Quantum Max Cut on a graph with 13 vertices and 18 edges

On 13 qubits, hᵢⱼ = (1 − SWAPᵢⱼ)/2 projects on a singlet. Bound the top eigenvalue λ of Σ hᵢⱼ over the 18 edges 1–2, 1–10, 2–3, 2–4, 3–4, 4–5, 5–6, 6–7, 6–8, 6–13, 7–8, 8–9, 9–10, 9–11, 9–12, 10–11, 11–12, 12–13.

Bounds are rounded outwards (lower ones down, upper ones up). Percentages come from the printed bounds, and the share of λ that the matching achieves is rounded down.

Any state's score bounds λ from below. A maximum cut, {1,3,5,7,9,11,13} | {2,4,6,8,10,12}, misses 2–4, 6–8, 9–11, and scores 15/2 as a product state. Singlets on the matching 2–3, 4–5, 6–13, 7–8, 9–12, 10–11 leave 1/4 on the other edges, and score 6 + 12/4 = 9.

From above, a star of d edges has Σh ≤ (d+1)/2, so the positive parts of 2⟨h⟩ − 1 form a fractional matching. Its dual, yᵢ + yⱼ ≥ 1 with y = 1/2 on every vertex, gives λ ≤ (18 + 6.5)/2 = 12.25.

Squares of Hermitian operators are nonnegative, and expand by h² = h and {hᵢⱼ, hᵢₖ} = (hᵢⱼ + hᵢₖ − hⱼₖ)/2.
  (3 − 2(h₁,₂ + h₁,₁₀))² = 9 − 6(h₁,₂ + h₁,₁₀) − 2h₂,₁₀, weight 31
  (3 − 2(h₄,₅ + h₅,₆))² = 9 − 6(h₄,₅ + h₅,₆) − 2h₄,₆, weight 31
  (7 − 4h₈,₉ − 3(h₉,₁₀ + h₉,₁₂) − h₉,₁₁)² = 49 − 26h₈,₉ − 21(h₉,₁₀ + h₉,₁₂) − 8h₉,₁₁ − 6(h₈,₁₀ + h₈,₁₂) − 2h₈,₁₁ − 1.5(h₁₀,₁₁ + h₁₁,₁₂) − 4.5h₁₀,₁₂, weight 7
  (5 − 2h₉,₁₁ − 3(h₁₀,₁₁ + h₁₁,₁₂))² = 25 − 10h₉,₁₁ − 13.5(h₁₀,₁₁ + h₁₁,₁₂) − 3(h₉,₁₀ + h₉,₁₂) − 4.5h₁₀,₁₂, weight 13
  (3 − 2(h₆,₁₃ + h₁₂,₁₃))² = 9 − 6(h₆,₁₃ + h₁₂,₁₃) − 2h₆,₁₂, weight 31
  (3 − 2(h₂,₃ + h₂,₄ + h₃,₄))² = 9 − 6(h₂,₃ + h₂,₄ + h₃,₄), weight 31
  (3 − 2(h₆,₇ + h₆,₈ + h₇,₈))² = 9 − 6(h₆,₇ + h₆,₈ + h₇,₈), weight 31
The weighted sum is ≥ 0, with constant 31×9 + 31×9 + 7×49 + 13×25 + 31×9 + 31×9 + 31×9 = 2063. Dropping non-edges, each coefficient of −h should reach 186:
  1–2: 31×6 = 186
  1–10: 31×6 = 186
  2–3: 31×6 = 186
  2–4: 31×6 = 186
  3–4: 31×6 = 186
  4–5: 31×6 = 186
  5–6: 31×6 = 186
  6–7: 31×6 = 186
  6–8: 31×6 = 186
  6–13: 31×6 = 186
  7–8: 31×6 = 186
  8–9: 7×26 = 182, short by 4
  9–10: 7×21 + 13×3 = 186
  9–11: 7×8 + 13×10 = 186
  9–12: 7×21 + 13×3 = 186
  10–11: 7×1.5 + 13×13.5 = 186
  11–12: 7×1.5 + 13×13.5 = 186
  12–13: 31×6 = 186
Since h ≤ 1, λ ≤ (2063 + 4)/186 < 11.1130.

Diagonalization certifies 10.2258 ≤ λ ≤ 10.2259. Measured from the lower end, the stars are 20% off and these squares 8.7%. At level k of a hierarchy, a semidefinite program finds the best sum of squares of degree-k polynomials in Paulis or swaps:
  Pauli level 1 (78 moments): λ ≤ 13.9562, 36% off
  swap level 1 (2223 moments, 3 s): λ ≤ 10.5180, 2.9% off
  Pauli level 2 (2223 moments, 4 s): λ ≤ 10.3049, 0.77% off

Uncertified ⟨h⟩ at swap level 1 (in brackets, the top eigenstate): 0.78 (0.80) on 1–2, 0.63 (0.57) on 1–10, 0.60 (0.60) on 2–3, 0.30 (0.21) on 2–4, 0.56 (0.60) on 3–4, 0.81 (0.80) on 4–5, 0.60 (0.57) on 5–6, 0.53 (0.55) on 6–7, 0.27 (0.16) on 6–8, 0.72 (0.72) on 6–13, 0.67 (0.72) on 7–8, 0.74 (0.72) on 8–9, 0.53 (0.54) on 9–10, 0.20 (0.10) on 9–11, 0.52 (0.56) on 9–12, 0.70 (0.72) on 10–11, 0.67 (0.66) on 11–12, 0.68 (0.62) on 12–13.

By the printed squares alone, the matching achieves 9/11.1130 ≥ 80.9% of λ.